Bound states of a network with seven attractive vertices and one lead

The wires are AB, AC, BF, BG, CD, CF, DE, DH, EG, EH, GI, IJ of length 1. A half-infinite lead starts at B. A continuous ψ has the energy ∫ψ′² + Σαψ(vertex)², with α = −3/2 at I; α = −1 at A, B, F and G; α = −1/2 at H and J; α = 0 at C, D and E. Count the levels λ = −κ² below the continuum, and bound them.

Bounds on λ and κ are rounded outwards (lower ones down, upper ones up), and for the supersolution κ coth κℓ is rounded down and κ/sinh κℓ up. Percentages and factors come from the printed bounds, and are rounded up.

For given vertex values, named after the vertices, the least energy is approached with ψ linear on the wires and nearly constant on the leads:

A² + 2B² + 3C² + 3D² + 3E² + F² + 2G² + 3H²/2 + I²/2 + J²/2 − 2AB − 2AC − 2BF − 2BG − 2CD − 2CF − 2DE − 2DH − 2EG − 2EH − 2GI − 2IJ
= (1/2)(J − 2I)² − (3/2)(I + 2G/3)² + (A − B − C)² + (F − B − C)² + (C − 2B − D)² − 4(B + D/2 + G/4)² + (35/12)(G + 6D/35 − 12E/35)² + (102/35)(D − 29E/102 − 35H/102)² + (247/102)(E − 131H/247)² + (235/494)H².

With two negative squares, there are exactly two negative levels.

Cutting every wire at its midpoint lowers all levels, and forcing ψ = 0 at a vertex's neighbours raises the lowest. Either way, each attractive vertex is left at the centre of a star, whose κ solves one equation.

vertex | cut star | pinned star
A, F | κ[2 tanh(κ/2)] = 1, κ ≤ 1.044 | unbound: Σ1/ℓ = 2 ≥ 1
B | κ[1 + 3 tanh(κ/2)] = 1, κ ≤ 0.553 | unbound: Σ1/ℓ = 3 ≥ 1
G | κ[3 tanh(κ/2)] = 1, κ ≤ 0.84 | unbound: Σ1/ℓ = 3 ≥ 1
H | κ[2 tanh(κ/2)] = 1/2, κ ≤ 0.723 | unbound: Σ1/ℓ = 2 ≥ 1/2
I | κ[2 tanh(κ/2)] = 3/2, κ ≤ 1.307 | unbound: Σ1/ℓ = 2 ≥ 3/2
J | κ[tanh(κ/2)] = 1/2, κ ≤ 1.044 | unbound: Σ1/ℓ = 1 ≥ 1/2

So λ₁ ≥ −1.71. No pinned star binds, though the network does.

For given vertex values, the least energy plus κ²∫ψ² is a quadratic form. Its matrix Q has the diagonal α + κ×(leads) + Σκ coth κℓ and the off-diagonals −κ/sinh κℓ. At κ = 1.03, (κ coth κℓ, κ/sinh κℓ) is (1.330, 0.843) for ℓ = 1. Rounded down and applied to (5, 6, 3, 3, 6, 5, 18, 4, 51, 52), Q gives

A: 1.660×5 − 0.843×(6 + 3) = 0.713
B: 4.020×6 − 0.843×(5 + 5 + 18) = 0.516
C: 3.990×3 − 0.843×(5 + 3 + 5) = 1.011
D: 3.990×3 − 0.843×(3 + 6 + 4) = 1.011
E: 3.990×6 − 0.843×(3 + 18 + 4) = 2.865
F: 1.660×5 − 0.843×(6 + 3) = 0.713
G: 2.990×18 − 0.843×(6 + 6 + 51) = 0.711
H: 2.160×4 − 0.843×(3 + 6) = 1.053
I: 1.160×51 − 0.843×(18 + 52) = 0.15
J: 0.830×52 − 0.843×51 = 0.167

Such a positive vector with no negative row (a supersolution) makes Q positive semidefinite, so λ₁ ≥ −1.0609. In general Q has one negative pivot for each level below −κ². Take the pivots from A to J.

At κ = 1.022 they are 1.65, 3.57, 3.49, 3.77, 3.79, 1.18, 2.53, 1.65, 0.866, 0.0018, and at 1.021 the negative one is J's −0.00094, so −1.0445 ≤ λ₁ ≤ −1.0424.
At κ = 0.628 they are 1.26, 2.31, 2.47, 3.03, 3.09, 0.197, −0.044, 23.9, 1.41, 0.0051, and at 0.627 the negative ones are G's −0.084 and J's −0.014, so −0.3944 ≤ λ₂ ≤ −0.3931.

Against those upper bounds, κ² of the deepest cut stars overstates the binding energies by at most 64% and a factor of 2.8, and the supersolution, with κ set just above the numerical ground state's, overstates the first by at most 1.8%.